Ground state of 13 particles with the inverse-cube repulsion 1/r³ in a 3D quartic trap

13 identical classical particles move in 3 dimensions, each with the energy U = ρ⁴/4 at distance ρ from the centre. Each of the 78 pairs adds v = 1/r³, with r the straight-line distance. Enclose the lowest energy E₀ over all configurations.

Bounds are rounded outwards (lower ones down, upper ones up). Gaps come from the printed bounds.

The tangent in r² at r = 1.88 gives v ≥ 0.37624 − 0.063871r² (rounded outwards). As Σ_pairs r² ≤ 13 Σρ², each particle is left with U − 0.830323ρ² ≥ −0.68944, and E₀ ≥ 20.38.

The best of 600 numerical descents (point group C2v), with its particles grouped by ρ, and with distances and energies from the unrounded positions:
particles | ρ | nearest r | ΣU | Σv within
13 | 1.35 to 1.41 | 1.23 to 1.38 | 11.80 | 15.73
The total, verified and rounded up, gives E₀ ≤ 27.53.

Let K(x, x′) = Σ_m K_m(ρ, ρ′) P_m(cos γ), with Legendre polynomials of the angle γ at the centre. If each K_m is a positive semidefinite form in a few functions of ρ, then Σ_ij K, with i = j included, is a sum of squares. Subtracting it and sharing the one-body terms among the pairs gives E₀ ≥ 78 min [v − 2K(x, x′) + W(x) + W(x′)] with W = [U − K(x, x)]/12. With functions adapted to the trial configuration above, a semidefinite program picks K at sampled positions, and the minimum is then bounded rigorously on small cells, and far out by the growth of U. Its dual, the relaxed optimum, is a pair distribution that no configuration need have. The table gives its (uncertified) particle count and mean ρ. Gaps are relative to 13a|v′(a)| = 18.6, with a = 1.28 the median nearest distance.
functions for m = 0, 1, … | relaxed optimum | lower bound | gap | seconds
2 1 1 | 13 at 1.31 | 23.36 | 22% | 6.2
3 2 1 1 1 | 13 at 1.33 | 26.71 | 4.4% | 8.3
4 2 2 2 1 1 | 13 at 1.38 | 27.28 | 1.3% | 8.6
5 3 3 2 2 1 1 1 | 13 at 1.38 | 27.28 | 1.3% | 8.3
6 4 3 3 3 2 2 1 1 1 1 | 13 at 1.38 | 27.31 | 1.2% | 9.4

A harmonic costs nothing on a thin shell where its own sum vanishes. On the trial's largest row, the unrounded angles give Σ_ij P_m(cos γ) = 0.001, 0.03, 0.22, 0.08, 3.13, 44.23, 20.63, 5.04, 0.75, 11.24 for m = 1 to 10. Of the best kernel's gap of 0.22 (with shares from unrounded values), 50% is the trial's Σ_ij K, led by m = 5 (24%), m = 3 (11%), m = 8 (6%) and m = 10 (4%). Passing from sampled positions to whole cells loses 2%, and the rest is pairs above the minimum.

In all, 27.31 ≤ E₀ ≤ 27.53, a gap of 1.2% against the tangent's 38%.